Gap at charge neutrality of a Dirac cone in a rectangular superlattice with plane group p2gg

In the infinite plane, H = σ·p + U + mσz with p = −i∇ and

U = −C₂
m = 0.2 + 1.5 C₁
C₁ = cos x cos y
C₂ = sin 2x sin y

The coordinates are the phases of the reciprocal basis vectors b₁ and b₂, the second anticlockwise of the first, and energies are in units of ħ|b₁| times the cone's velocity. Reciprocal vectors G = (h, j) have integer entries, and |G|² = h² + 2j². Number the bands in order as …, −1, 1, …, continuing from the bare cones. Bound Δ = min E₁(k) − max E₋₁(k).

Bounds, including those on ‖W‖ and |k| below, are rounded outwards (lower ones down, upper ones up). Percentages and bounds on Δ come from the printed numbers.

Subdivision bounds the two entries of W = U + mσz: −1.37 ≤ 0.2 + 1.5 C₁ − C₂ ≤ 1.77 and −1.77 ≤ −0.2 − 1.5 C₁ − C₂ ≤ 1.37. So ‖W‖ ≤ 1.77.

H has no lowest level, so a truncated matrix A gives no bound by itself. In the window |E| < 0.65, and for |k| ≤ 0.867, an omitted wave keeps a margin d = |G| − 0.867 − 1.77 − 0.65. If every d is positive, the omitted block of H − E has an inverse between ±1/d, even while W is being switched on. So by the Schur complement, with N states kept, bands −1 and 1 lie between levels N/2 and N/2 + 1 of A − R and the same levels of A + R, where R = Σ W|p⟩⟨p|W/d over the omitted states. A bound counts only if it falls inside the window. Where a coarse search puts the edges:

states | least d | E₋₁ at Γ, in A | certified | E₁ at Γ, in A | certified
22 | (√6 − 0.867) − 2.42 ≈ −0.84 | −0.1429 | no bound | 0.1429 | no bound
46 | (√11 − 0.867) − 2.42 ≈ 0.03 | −0.1355 | not both in the window | 0.1355 | not both in the window
94 | (√22 − 0.867) − 2.42 ≈ 1.40 | −0.1358 | [−0.1389, −0.1327] | 0.1358 | [0.1327, 0.1389]
170 | (√38 − 0.867) − 2.42 ≈ 2.88 | −0.13563 | [−0.13567, −0.13558] | 0.13563 | [0.13558, 0.13567]

In A, E₋₁ is too low with 22 or 94 states and too high with 46 states, and E₁ is too low with 46 states and too high with 22 or 94 states. The lattice's symmetries, with the spin turned to match and time reversed for each reflection, leave 1/4 of the zone, a quadrilateral with corners Γ = (0, 0), X = (1/2, 0), Y = (0, 1/2) and S = (1/2, 1/2).

k | bare cones | E₋₁ | E₁
Γ | 0, 0 | [−0.136, −0.135] | [0.135, 0.136]
X | −0.50, 0.50 | [−0.460, −0.459] | [0.459, 0.460]
Y | −0.71, 0.71 | [−0.541, −0.539] | [0.539, 0.541]
S | −0.87, 0.87 | [−0.558, −0.556] | [0.556, 0.558]

A is affine in k. On a triangle, the top Ritz value of A + R in the centre's states up to band −1 is convex, and so greatest at a corner. Six triangles give E₋₁ ≤ −0.071:

corners | top Ritz value there
Γ, (0, 1/4), (1/4, 1/4) | −0.071, −0.284, −0.344
Γ, (1/4, 0), (1/4, 1/4) | −0.080, −0.229, −0.332
(0, 1/4), Y, (1/4, 1/4) | −0.297, −0.521, −0.328
(1/4, 0), X, (1/4, 1/4) | −0.246, −0.435, −0.307
(1/4, 1/4), Y, S | −0.352, −0.488, −0.508
(1/4, 1/4), X, S | −0.354, −0.366, −0.496

For E₁, add to A − R a large multiple of the projector on the centre's states up to band −1. By its rank, the least eigenvalue is still at most the level that bounds E₁. That is concave, and so least at a corner. Six triangles give E₁ ≥ 0.071:

corners | least eigenvalue there
Γ, (0, 1/4), (1/4, 1/4) | 0.071, 0.284, 0.344
Γ, (1/4, 0), (1/4, 1/4) | 0.080, 0.229, 0.332
(0, 1/4), Y, (1/4, 1/4) | 0.297, 0.521, 0.328
(1/4, 0), X, (1/4, 1/4) | 0.246, 0.435, 0.307
(1/4, 1/4), Y, S | 0.352, 0.487, 0.507
(1/4, 1/4), X, S | 0.354, 0.366, 0.495

Conversely, E₋₁ ≥ −0.13567 at Γ and E₁ ≤ 0.13567 there too, so Δ ≤ 0.27134. The slack is the distance to that, as a share of its size. Now bisect the worst cell repeatedly, each half keeping its parent's bound if that is better.

triangles | max E₋₁ ≤ | min E₁ ≥ | Δ ≥ | slack | time
6 + 6 | −0.071 | 0.071 | 0.142 | 48% | 0.6 s
24 + 24 | −0.13527 | 0.13527 | 0.27054 | 0.29% | 2.6 s

So 0.27054 ≤ Δ ≤ 0.27134. Discarding the cells whose bounds rule them out puts the maximum within 0.023 of Γ and the minimum within 0.023 of Γ, up to symmetry.